Slowest relaxation of a stirred mixture of 3 species

N particles react by
2A ⇌ A + B, k = 4 forward, 2 back
A + B ⇌ B + C, k = 6 forward, 3 back
A + C ⇌ 2B, k = 6 forward, 3 back
2B ⇌ B + C, k = 1 forward, 1 back
at rates k·nn′/N, or k·n(n − 1)/N for like reactants. Bound the master equation's least nonzero decay rate Δ, over all compositions, as N → ∞.

All bounds are rounded outwards (lower ones down, upper ones up). The percentage width comes from the printed bounds.

Write dp/dt = −Hp/N. Detailed balance holds at A:B:C = 1:2:2, so H is similar to a sum of positive terms hᵢⱼ, one for each pair of particles. Two particles: H = [[8,−2,0,0,0], [−8,8,0,0,−3], [0,0,6,−6,0], [0,0,−6,8,−1], [0,−6,0,−2,4]] on AA,AB,AC,BB,BC; and H = 0 on any other pair. So a pair term has norm at most 13.527.

Upper bounds. The fractions obey a′ = −4a² − 4ab − 6ac + 3b² + 3bc, b′ = 4a² − 2ab + 12ac − 7b² + bc, c′ = 6ab − 6ac + 4b² − 4bc. Near an equilibrium, linear observables are eigenfunctions up to an error of order 1/√N, so each nonzero eigenvalue x of the linearized dynamics is at least Δ. Among the species present, its matrix is minus the Jacobian. For absent species it is instead minus the rate matrix of one such particle in that background, which counts as lost when a reaction leaves two of them. For example, by composition A:B:C,
0:0:1 has [[6,0,0], [0,4,0], [0,0,0]], x(x − 4)(x − 6) = 0, so Δ ≤ 4.
1:2:2 has [[28,−14,0], [−28,28,−14], [0,−14,14]]/5, x(5x² − 70x + 196) = 0, so Δ ≤ (35 − 7√5)/5 ≤ 3.8696.

Lower bounds. H² sums products of pair terms that coincide (≥ 0), share one particle (T) or are disjoint (R ≥ 0). If T + tR ≥ κH for n particles and some fixed t, averaging over the n-subsets of N particles gives T + tR(n − 3)/(N − 3) ≥ κH(N − 2)/(n − 2). For large N the left side is at most H², so Δ ≥ κ/(n − 2). For n = 3, κ is the least generalized eigenvalue away from the zero mode. On the class of connected states on which H acts:
AAA,AAB,AAC,ABB,ABC,ACC,BBB,BBC,BCC: H = [[24,−4,0,0,0,0,0,0,0], [−24,24,0,−4,−3,0,0,0,0], [0,0,20,−6,−2,0,0,0,0], [0,−8,−12,24,−1,0,0,−6,0], [0,−12,−8,−2,18,0,−18,0,−6], [0,0,0,0,0,12,0,−6,0], [0,0,0,0,−6,0,24,−2,0], [0,0,0,−12,0,−12,−6,16,−2], [0,0,0,0,−6,0,0,−2,8]], T = [[432,−128,0,16,6,0,0,0,0], [−768,464,72,−128,−86,0,54,12,18], [0,72,264,−176,−44,0,36,36,0], [192,−256,−352,456,18,72,36,−168,18], [144,−344,−176,36,316,0,−504,42,−84], [0,0,0,72,0,72,36,−84,0], [0,72,48,24,−168,24,390,−56,40], [0,48,144,−336,42,−168,−168,242,−24], [0,72,0,36,−84,0,120,−24,32]], κ = −0.05422
That proves nothing.

Lower bounds on Δ as n grows. Knabe's version uses only the n-particle gap ε and the pair term's norm, and the other columns are κ/(n − 2):
n | largest matrix | gap ε of H ≥ | Knabe (ε − 13.527)/(n − 2) | t = 0 | t = 1 | t = 100 | seconds
3 | 9 | 5.398 | none | fails (≈ −0.054) | fails (≈ −0.054) | fails (≈ −0.054) | 0.01
4 | 14 | 9.684 | none | 0.625 | 0.904 | 1.69 | 0.02
5 | 20 | 13.11 | none | 0.748 | 1.16 | 2.40 | 0.02
7 | 35 | 17.94 | 0.8826 | 0.826 | 1.59 | 3.27 | 0.03
10 | 65 | 27.23 | 1.71 | 0.872 | 2.14 | 3.74 | 0.04
15 | 135 | 47.29 | 2.59 | 0.906 | 2.88 | 3.857 | 0.09
25 | 350 | 88.51 | 3.26 | 0.933 | 3.45 | 3.8643 | 0.7

So 3.8643 ≤ Δ ≤ 3.8696, a width of 0.14% of the upper bound. A worst state (uncertified) at n = 25, t = 100 has mean composition 21:39:40%, against 20:40:40% for the best equilibrium above.